H in a slab of width 1.2 and in a magnetic field of 1.5: a lower bound from the local energy, built term by term

An electron moves at distance r from a nucleus of charge 1 fixed at the origin. A magnetic field of strength 1.5 is parallel to z. In the symmetric gauge, and with spin left out, it adds 1.5²/8 times the squared distance from the axis. A hard wall confines it to −0.6 ≤ z ≤ 0.6. E is the lowest level with angular momentum 0 about the z axis. In atomic units
  H = −∇²/2 + V, with V = 9(r² − z²)/32 − 1/r.
A large variational calculation gives E ≈ 2.50090 (computed). The task is to prove a lower bound without a basis set.

The configurations are |z| ≤ r with −0.6 ≤ z ≤ 0.6. The lowest state is unique and has no nodes, so it is a function of r and z that is even in z. With Δ = ∇²,
  |∇r|² = 1, |∇z|² = 1, ∇r·∇z = z/r, Δr = 2/r, Δz = 0.

The local energy of φ = exp(−S) is
  W = Hφ/φ = V + ΔS/2 − |∇S|²/2.
For any state ψ of this form, integration by parts gives ⟨ψ|H − W|ψ⟩ = ∫|∇ψ − ψ∇φ/φ|²/2 ≥ 0, so E ≥ inf W (Barta's inequality). Here S must be finite inside the region. It may have cusps, but no kink across a surface, which would add a delta function to W. W is concave in the coefficients of S, so optimizing them is a convex problem with one constraint for each configuration, and only a few constraints are active. Adding a multiple of f to S changes W at the rate Δf/2 − ∇S·∇f. It can raise the best bound by at most its coefficient times the sum of these rates, weighted by the active constraints' Lagrange multipliers. Limits are for ε → 0⁺. Where W diverges, the constraint is that its leading coefficient is not negative, and the rates are those of that coefficient. The rates use the printed coefficients. Multipliers and optimized values are only computed. The multipliers add up to 1, apart from those where W diverges, and negligible ones are left out. “Proved” means that W ≥ the bound, with its denominators cleared, was verified rigorously for all configurations by Bernstein subdivision. Proved bounds are rounded down, and the gaps and their percentages come from the bounds and E as printed.

Start with S = αr + β ln(0.36 − z²), for which
  W = (α − 1)/r + 9(r² − z²)/32 − α²/2 − β/(0.36 − z²) + 2αβz²/(r(0.36 − z²)) − 2(β² + β)z²/(0.36 − z²)².
With β = −0.6 and α = 1.4, E ≥ 1.24 is proved, which leaves a gap of 1.3 to the computed E.
At the optimum, the active constraints are:
  (1) r = 0.33, z = 0.33 (along +z): multiplier 0.9
  (2) r = 0.9, z = 0 (at 90° to +z): W = −α²/2 + 10α/9 − 25β/9 − 25439/28800, multiplier 0.1
Constraint (1) lies on r = z, where
  W = (α − 1)/z − 25β/(9 − 25z²) − 1250βz²/(9 − 25z²)² − (α − 50βz/(9 − 25z²))²/2.

Each new term comes from a scan of simple ones, with constants sized from the variational wave function. Every candidate in turn is added, with all the coefficients roughly optimized, and one is picked by how much of the gap it closes, with a penalty for a long Δf. The other candidates shown are sampled afterwards, favouring those that gain, but leaving out any that beat it or nearly tie. Pairs of the candidates shown are tried too, though some may be skipped. A pair is kept only if it looks clearly better than those tried that include the term picked and have no tiny coefficient. The search also tries dropping a term that it added earlier, or changing any constant in it. These tries are reported only when they are adopted.

Round 1. About 40 candidates are tried for a term γf, including these:
  f = (r² − z²)/(0.5 + r)², Δf = 4/(0.5 + r)² − 12r/(0.5 + r)³ + 12z²/(r(0.5 + r)³) + 6r²/(0.5 + r)⁴ − 6z²/(0.5 + r)⁴.
  f = r², Δf = 6.
  f = ln(0.2 + r² − z²), Δf = 20/(1 + 5r² − 5z²)².
  f = r²/(2 + r), Δf = 6/(2 + r) − 6r/(2 + r)² + 2r²/(2 + r)³.
  f = (r² − z²)/(2 + r)², Δf = 4/(2 + r)² − 12r/(2 + r)³ + 12z²/(r(2 + r)³) + 6r²/(2 + r)⁴ − 6z²/(2 + r)⁴.
With all the coefficients optimized again:
  f | rates at (1), (2) | weighted sum | best γ | bound
  (r² − z²)/(0.5 + r)² | 2.9, −0.77 | 2.5 | 0.39 | 1.86
  r² | 1.0, 0.48 | 0.95 | 0.29 | 1.48
  ln(0.2 + r² − z²) | 10, −2.1 | 8.8 | 0.16 | 2.05
  r²/(2 + r) | 0.33, 0.013 | 0.30 | 1.2 | 1.56
  (r² − z²)/(2 + r)² | 0.37, −0.16 | 0.32 | 3.0 | 1.94
Keep ln(0.2 + r² − z²), so that S = αr + β ln(0.36 − z²) + γ ln(0.2 + r² − z²).
With γ = 0.16, β = −0.96 and α = 1, E ≥ 2.04 is proved, which leaves a gap of 0.46.
At the optimum, the active constraints are:
  (1) r = 0.52, z = 0.34 (at 49° to +z): multiplier 0.71
  (2) r = 0.67, z = 0 (at 90° to +z): multiplier 0.29
  (3) r = ε, z = 0 (at the origin, at 90° to +z): εW → α − 1, multiplier 0.69
Constraint (2) lies on z = 0, where
  W = (α − 1)/r − 25β/9 + 9r²/32 + 2γ/(0.2 + r²) − 2γr²/(0.2 + r²)² − (α + 2γr/(0.2 + r²))²/2.

Round 2. About 35 candidates are tried for a term δf, including these:
  f = ln(0.2 + r²), Δf = 6/(0.2 + r²) − 4r²/(0.2 + r²)².
  f = (r² − z²)/(2 + r)².
  f = z⁴, Δf = 12z².
  f = z², Δf = 2.
  f = (r² − z²)/(2 + r²), Δf = 4/(2 + r²) − 14r²/(2 + r²)² + 14z²/(2 + r²)² + 8r⁴/(2 + r²)³ − 8r²z²/(2 + r²)³.
  f = z²/(0.5 + r)², Δf = 2/(0.5 + r)² − 12z²/(r(0.5 + r)³) + 6z²/(0.5 + r)⁴.
With all the coefficients optimized again:
  f | rates at (1), (2), (3) | weighted sum | best δ | bound
  ln(0.2 + r²) | −2.7, −0.26, 0 | −2.0 | −0.39 | 2.20
  (r² − z²)/(2 + r)² | 0.14, −0.091, 0 | 0.073 | 0.70 | 2.07
  z⁴ | 0.17, 0, 0 | 0.12 | no gain (meaning under about 1% of what is left to gain)
  z² | −1.3, 1, 0 | −0.63 | −0.13 | 2.09
  (r² − z²)/(2 + r²) | 0.39, −0.25, 0 | 0.20 | 0.18 | 2.07
  z²/(0.5 + r)² | −1.5, 0.73, 0 | −0.85 | −0.11 | 2.10
Keep ln(0.2 + r²), so that S = αr + β ln(0.36 − z²) + γ ln(0.2 + r² − z²) + δ ln(0.2 + r²).
With δ = −0.4, γ = 0.23, β = −0.99 and α = 1.85, E ≥ 2.19 is proved, which leaves a gap of 0.31.
At the optimum, the active constraints are:
  (1) r = 0.45, z = 0.17 (at 68° to +z): multiplier 0.94
  (2) r = 0.57, z = 0.49 (at 31° to +z): multiplier 0.06

Round 3. About 35 candidates are tried for a term ηf, including these:
  f = ln(2 + r), Δf = 2/(r(2 + r)) − 1/(2 + r)².
  f = r² − z², Δf = 4.
  f = r².
  f = ln(2 + r² − z²), Δf = 8/(2 + r² − z²)².
With all the coefficients optimized again:
  f | rates at (1), (2) | weighted sum | best η | bound
  ln(2 + r) | 0.083, −2.6 | −0.078 | −3.1 | 2.406
  r² − z² | 0.84, 1.4 | 0.87 | 0.21 | 2.334
  r² | 1.4, −6.3 | 0.94 | 0.27 | 2.421
  ln(2 + r² − z²) | 0.31, 0.65 | 0.33 | 0.41 | 2.294
Keep r², so that S = αr + β ln(0.36 − z²) + γ ln(0.2 + r² − z²) + δ ln(0.2 + r²) + ηr².
With η = 0.267, δ = −0.164, γ = 0.2, β = −0.992 and α = 1, E ≥ 2.42 is proved, which leaves a gap of 0.081.

So far, S = r − 0.992 ln(0.36 − z²) + 0.2 ln(0.2 + r² − z²) − 0.164 ln(0.2 + r²) + 0.267r²
gives E ≥ 2.42. The gap is 6.4% of the first one. Optimized, all the terms give 2.421, and leaving out one that was added earlier would give:
  without ln(0.2 + r² − z²): 1.53
  without ln(0.2 + r²): 2.09

The search went further. Those steps are left out, as each gained little or was not proved, but they did lead to a better bound. The best one proved is E ≥ 2.427, which leaves a gap of 0.074, and comes from
  S = 1.014r − 0.991 ln(0.36 − z²) + 0.17 ln(0.2 + r² − z²) − 0.16 ln(0.2 + r²) + 0.247r² + 0.04 ln(0.5 + r² − z²).